Young-diagram inequalities for an SU(3) strip with four sites, one triangle and one pendant site per cell

For each n ∈ ℤ, the sites aₙ, bₙ, cₙ and dₙ have three states (colours), P swaps two sites, and

H = Σₙ [2 [P(aₙ, bₙ) + P(cₙ, dₙ) + P(cₙ, cₙ₊₁)] + 3 [P(aₙ, cₙ) + P(bₙ, cₙ)]].

Bound the ground-state energy per cell, e, in exact rationals.

Bounds and percentage ranges are rounded outwards (lower ends down, upper ends up), but values after ≈ are rounded to the nearest. The gap and percentages come from the printed bounds.

Averaged over n, let x = ⟨P(aₙ, bₙ)⟩, y = ⟨P(aₙ, cₙ) + P(bₙ, cₙ)⟩/2, z = ⟨P(cₙ, dₙ)⟩ and u = ⟨P(cₙ, cₙ₊₁)⟩, so that e = 2x + 6y + 2z + 2u. A block here is two groups of sites, with one coupling inside each and one between them. The sum P(A) of all swaps in a group equals Σ(column − row) over the boxes of its Young diagram, which has at most three rows and is written by row lengths. The swaps across are P(A; B) = P(A ∪ B) − P(A) − P(B), and α⊗β → γ gives the diagrams of A, B and A ∪ B. A block's lowest level, averaged over its images under the lattice's symmetries, is a linear inequality on the means, and a linear program combines these.

Single bonds give x ≥ −1, y ≥ −1, z ≥ −1 and u ≥ −1, so e ≥ −2 − 6 − 2 − 2 = −12. Such blocks of three gain nothing in x, y, z and u alone.

Blocks of four sites:
- P(a₁, b₁, d₁; c₁) is least for [21]⊗[1] → [211], at −2 − 0 = −2, so 2y + z ≥ −2 (the last optimum had −3).
- P(b₁, d₁, c₂; c₁) is least for [21]⊗[1] → [211], at −2 − 0 = −2, so y + z + u ≥ −2 (was −3).
- P(c₁, a₂, b₂; c₂) is least for [21]⊗[1] → [211], at −2 − 0 = −2, so 2y + u ≥ −2 (was −3).
Then e = 2x + (4/3)(2y + z) + (2/3)(y + z + u) + (4/3)(2y + u) ≥ −2 − 8/3 − 4/3 − 8/3 = −26/3 ≈ −8.6667. An optimal point is x = −1, y = −2/3, z = −2/3, u = −2/3.

Blocks of five sites:
- P(c₁, a₂, b₂, c₃; c₂) is least for [22]⊗[1] → [221], at −2 − 0 = −2, tied with [31]⊗[1] → [311], so y + u ≥ −1 (was −4/3).
Then e = 2x + 2(2y + z) + 2(y + u) ≥ −2 − 4 − 2 = −8. An optimal point is x = −1, y = −1, z = 0, u = 0. Such blocks of six gain nothing in x, y, z and u alone.

All two-group blocks of up to six among nine consecutive sites (ordered a₁, b₁, c₁, d₁, a₂, …), with 18 unknowns, stay at −8.

From above, take products of antisymmetrized blocks. A swap is −1 inside one, and between blocks its mean is the chance of equal colours. Periods of 1, 2 and 3 cells were searched.
- Single sites, repeated every two cells: give colour 1 to a₁, d₁, a₂, d₂, colour 2 to b₁, c₂ and colour 3 to c₁, b₂. Then x = 0, y = 0, z = 0 and u = 0, so e ≤ 0.
- Pairs, repeated every two cells: antisymmetrize b₁c₁ in colours {1, 2} and a₂b₂ in colours {1, 2}; give colour 1 to d₂ and colour 3 to a₁, d₁, c₂. Then x = (0 − 1)/2 = −1/2, y = (−1 + 3×0)/4 = −1/4, z = 0 and u = 0, so e ≤ −5/2 = −2.5.
- Up to three sites, repeated every cell: antisymmetrize a₁b₁c₁ in a singlet; give colour 1 to d₁. Then x = −1, y = −1, z = 1/3 and u = 1/3, so e ≤ −20/3 ≈ −6.6667.

Numerically, weighted clusters of 9 sites certify e ≥ −7.420 (0.5 s for the best cluster tried), and a matrix-product state of bond dimension 32 certifies e ≤ −7.325 (6 s). The gap between the rational bounds −8 and −20/3 is 1.33, about 12% of the best upper bound's depth below the infinite-temperature energy of 4. By the numerical bounds, the rational lower bound's own error is 43 to 51% of that gap.

The matrix-product state has x = −1.000, y = −0.888, z = −0.119 and u = 0.120 (uncertified). Its excess over −8 is the sum of each inequality's slack times its multiplier:

inequality | slack | multiplier | product
x ≥ −1 | 0.000 | 2 | 0.000
2y + z ≥ −2 | 0.105 | 2 | 0.210
y + u ≥ −1 | 0.232 | 2 | 0.464

These products, from the rounded means, add up to 0.674.

With coupling J on the x, z and u bonds, e = Jx + 6y + Jz + Ju. Other blocks then matter too:
- P(c₁, a₂, b₂, d₂; c₂) is least for [22]⊗[1] → [221], at −2 − 0 = −2, tied with [31]⊗[1] → [311], so 2y + z + u ≥ −2.
- P(c₁, a₂, b₂, d₂, c₃; c₂) is least for [32]⊗[1] → [321], at 0 − 2 = −2, tied with [41]⊗[1] → [411], so 2y + z + 2u ≥ −2.
- P(c₁, d₂, c₃; c₂) is least for [21]⊗[1] → [211], at −2 − 0 = −2, so z + 2u ≥ −2.

J | optimal x, y, z, u | e ≥
0 to 3 | −1, −1, 0, 0 | −6 − J
3 to 6 | −1, −1/2, −1, 0 | −3 − 2J
6 to 12 | −1, 0, −1, −1/2 | −(5/2)J